A Bose mixture of 2 + 5 particles with masses 1 and 5

In the 3D continuum (ħ = 1), 2 bosons A of mass 1 and 5 bosons B of mass 5 attract through −g/r, with g = 1 for AA, 1 for BB and 4 for AB. Bound the lowest energy E at zero total momentum.

Final and intermediate bounds are rounded outwards (lower ones down, upper ones up). Gaps come from the printed bounds.

1. Sharing the kinetic energy. Give like pairs k = (pᵢ − pⱼ)/2, and unlike ones, with i in A, k = xpᵢ − ypⱼ, where x + y = 1. Each k is conjugate to its pair's separation, so if the kinetic energy is Σ ak², H is a sum of hydrogen atoms, each at least −g²/(4a). Let S and S′ be each species' sum of p², and ±Q its total momentum. Then Σ k² is (2S − Q²)/4 over AA, (5S′ − Q²)/4 over BB, and 5x²S + 2y²S′ + 2xyQ² over AB. Matching the kinetic energy fixes the three a. The best x below comes from a scan.
x = 5/6: (2/27)(2S − Q²)/4 + (2/27)(5S′ − Q²)/4 + (2/15)(125S/36 + S′/18 + 5Q²/18) = S/2 + S′/10,
so E ≥ −(1²/(2/27) + 10·1²/(2/27) + 10·4²/(2/15))/4 = −2697/8 ≥ −337.2.
x = 5/8: (286/961)(2S − Q²)/4 + (38/961)(5S′ − Q²)/4 + (864/4805)(125S/64 + 9S′/32 + 15Q²/32) = S/2 + S′/10,
so E ≥ −(1²/(286/961) + 10·1²/(38/961) + 10·4²/(864/4805))/4 ≥ −286.6.

2. Local energy. For ψ > 0, E is at least the least Hψ/ψ (Barta). Take a product of e^(−cr) over pairs, with c = μg and μ the reduced mass. Every 1/r cancels, each pair leaves −c²/(2μ), and each angle leaves −w cos θ, with w the product of the corner's two c over its mass. Maximize each triangle's three angles together. With unit vectors eᵢ along the opposite sides, taken round the triangle, Σ wᵢ cos θᵢ = w₁w₂w₃(Σ 1/wᵢ² − |Σ eᵢ/wᵢ|²)/2. Drop the square, unless one 1/w outweighs the other two: then the maximum is on a line, the two larger w less the smallest. Here c = 1/2 for AA, 5/2 for BB and 10/3 for AB, and the pairs leave −1/4 − 10·(5/4) − 10·(20/3) = −953/12.
Five triangles AAB: w = 5/3, 5/3, 20/9 give at most ((20/9)·(5/3)/(5/3) + (20/9)·(5/3)/(5/3) + (5/3)·(5/3)/(20/9))/2 ≤ 2.848
20 triangles ABB: w = 100/9, 5/3, 5/3 give at most ((100/9)·(5/3)/(5/3) + (100/9)·(5/3)/(5/3) + (5/3)·(5/3)/(100/9))/2 ≤ 11.24
Ten triangles BBB: w = 5/4, 5/4, 5/4 give at most 3·(5/4)/2 = 1.875
So E ≥ −953/12 − 5·2.848 − 20·11.24 − 10·1.875 = −50581/150 ≥ −337.3.

3. Product states. Any state bounds E from above, by −V²/(4T) after the best dilation, where V is its attraction and T its kinetic energy less the centre of mass's. N particles of mass m add N(1/m − 1/27)⟨p²⟩/2 to T. Clouds from e^(−ar) and e^(−br) have ⟨1/r₁₂⟩ = ab(a² + 3ab + b²)/(a + b)³, which is 5a/8 at a = b. For e^(−ar²/2) and e^(−br²/2) it's 2√(ab/(π(a + b))). T is 26/27 of an A's ⟨p²⟩ plus 11/27 of a B's.
With A in e^(−2r) and B in e^(−3r), T = (26/27)·4 + (11/27)·9 = 203/27 and V = 5·2/8 + 10·5·3/8 + 40·2·3·(2² + 3·2·3 + 3²)/5³ = 79.52. So E ≤ −79.52²/(4·(203/27)) ≤ −210.2.
With A in e^(−3r²) and B in e^(−13r²/2), T = 1.5·((26/27)·6 + (11/27)·13) = 299/18 and V = (2/√π)(√3 + 10·√(13/2) + 40·√(78/19)) ≥ 122.17. So E ≤ −122.17²/(4·(299/18)) ≤ −224.6.

Result: −286.6 ≤ E ≤ −224.6. Relative to the trial state's total binding, 224.6, the gaps are 50.1% (shared kinetic energy at x = 5/6), 27.6% (shared kinetic energy at x = 5/8) and 50.2% (local energy). Alone, each species' energy is at least −N²(N − 1)mg²/16 (Hall–Post), or −1/4 − 125/4 in all, so mixing gains at least 193.1.

Second case. 2 bosons A of mass 1 and 5 bosons B of mass 5 attract through −g/r, with g = 4 for AA, 1 for BB and 2 for AB.

1. Sharing the kinetic energy.
x = 5/6: (2/27)(2S − Q²)/4 + (2/27)(5S′ − Q²)/4 + (2/15)(125S/36 + S′/18 + 5Q²/18) = S/2 + S′/10,
so E ≥ −(4²/(2/27) + 10·1²/(2/27) + 10·2²/(2/15))/4 = −651/4 ≥ −162.8.
x = 0.7: (358/1681)(2S − Q²)/4 + (478/8405)(5S′ − Q²)/4 + (270/1681)(2.45S + 0.18S′ + 0.42Q²) = S/2 + S′/10,
so E ≥ −(4²/(358/1681) + 10·1²/(478/8405) + 10·2²/(270/1681))/4 ≥ −125.1.

2. Local energy. Here c = 2 for AA, 5/2 for BB and 5/3 for AB, and the pairs leave −4 − 10·(5/4) − 10·(5/3) = −199/6.
Five triangles AAB: w = 10/3, 10/3, 5/9 give at most 10/3 + 10/3 − 5/9 ≤ 6.112
20 triangles ABB: w = 25/9, 5/6, 5/6 give at most ((25/9)·(5/6)/(5/6) + (25/9)·(5/6)/(5/6) + (5/6)·(5/6)/(25/9))/2 ≤ 2.903
Ten triangles BBB: w = 5/4, 5/4, 5/4 give at most 3·(5/4)/2 = 1.875
So E ≥ −199/6 − 5·6.112 − 20·2.903 − 10·1.875 = −42161/300 ≥ −140.6.

3. Product states. T is 26/27 of an A's ⟨p²⟩ plus 11/27 of a B's.
With A in e^(−3r) and B in e^(−5r), T = (26/27)·9 + (11/27)·25 = 509/27 and V = 4·5·3/8 + 10·5·5/8 + 20·3·5·(3² + 3·3·5 + 5²)/8³ ≥ 85.039. So E ≤ −85.039²/(4·(509/27)) ≤ −95.9.
With A in e^(−r²) and B in e^(−5r²/2), T = 1.5·((26/27)·2 + (11/27)·5) = 107/18 and V = (2/√π)(4·√1 + 10·√(5/2) + 20·√(10/7)) ≥ 49.328. So E ≤ −49.328²/(4·(107/18)) ≤ −102.3.

Result: −125.1 ≤ E ≤ −102.3. Relative to the trial state's total binding, 102.3, the gaps are 59.1% (shared kinetic energy at x = 5/6), 22.3% (shared kinetic energy at x = 0.7) and 37.4% (local energy). Alone, each species' energy is at least −N²(N − 1)mg²/16 (Hall–Post), or −4 − 125/4 in all, so mixing gains at least 67.0.

Third case. 2 bosons A of mass 1 and 5 bosons B of mass 5 attract through −g/r, with g = 2 for AA, 3 for BB and 4 for AB.

1. Sharing the kinetic energy.
x = 5/6: (2/27)(2S − Q²)/4 + (2/27)(5S′ − Q²)/4 + (2/15)(125S/36 + S′/18 + 5Q²/18) = S/2 + S′/10,
so E ≥ −(2²/(2/27) + 10·3²/(2/27) + 10·4²/(2/15))/4 = −2469/4 ≥ −617.3.
x = 0.8: (13/121)(2S − Q²)/4 + (43/605)(5S′ − Q²)/4 + (135/968)(3.2S + 0.08S′ + 0.32Q²) = S/2 + S′/10,
so E ≥ −(2²/(13/121) + 10·3²/(43/605) + 10·4²/(135/968))/4 ≥ −612.7.

2. Local energy. Here c = 1 for AA, 15/2 for BB and 10/3 for AB, and the pairs leave −1 − 10·(45/4) − 10·(20/3) = −1081/6.
Five triangles AAB: w = 10/3, 10/3, 20/9 give at most ((10/3)·(10/3)/(20/9) + (10/3)·(20/9)/(10/3) + (10/3)·(20/9)/(10/3))/2 ≤ 4.723
20 triangles ABB: w = 100/9, 5, 5 give at most ((100/9)·5/5 + (100/9)·5/5 + 5·5/(100/9))/2 ≤ 12.24
Ten triangles BBB: w = 45/4, 45/4, 45/4 give at most 3·(45/4)/2 ≤ 16.88
So E ≥ −1081/6 − 5·4.723 − 20·12.24 − 10·16.88 ≥ −617.4.

3. Product states. T is 26/27 of an A's ⟨p²⟩ plus 11/27 of a B's.
With A in e^(−7r) and B in e^(−15r), T = (26/27)·49 + (11/27)·225 = 3749/27 and V = 2·5·7/8 + 30·5·15/8 + 40·7·15·(7² + 3·7·15 + 15²)/22³ ≥ 522.32. So E ≤ −522.32²/(4·(3749/27)) ≤ −491.2.
With A in e^(−r²/2) and B in e^(−2r²), T = 1.5·(26/27 + (11/27)·4) = 35/9 and V = (2/√π)(2·√(1/2) + 30·√2 + 40·√0.8) ≥ 89.838. So E ≤ −89.838²/(4·(35/9)) ≤ −518.8.

Result: −612.7 ≤ E ≤ −518.8. Relative to the trial state's total binding, 518.8, the gaps are 19.0% (shared kinetic energy at x = 5/6), 18.1% (shared kinetic energy at x = 0.8) and 19.0% (local energy). Alone, each species' energy is at least −N²(N − 1)mg²/16 (Hall–Post), or −1 − 1125/4 in all, so mixing gains at least 236.5.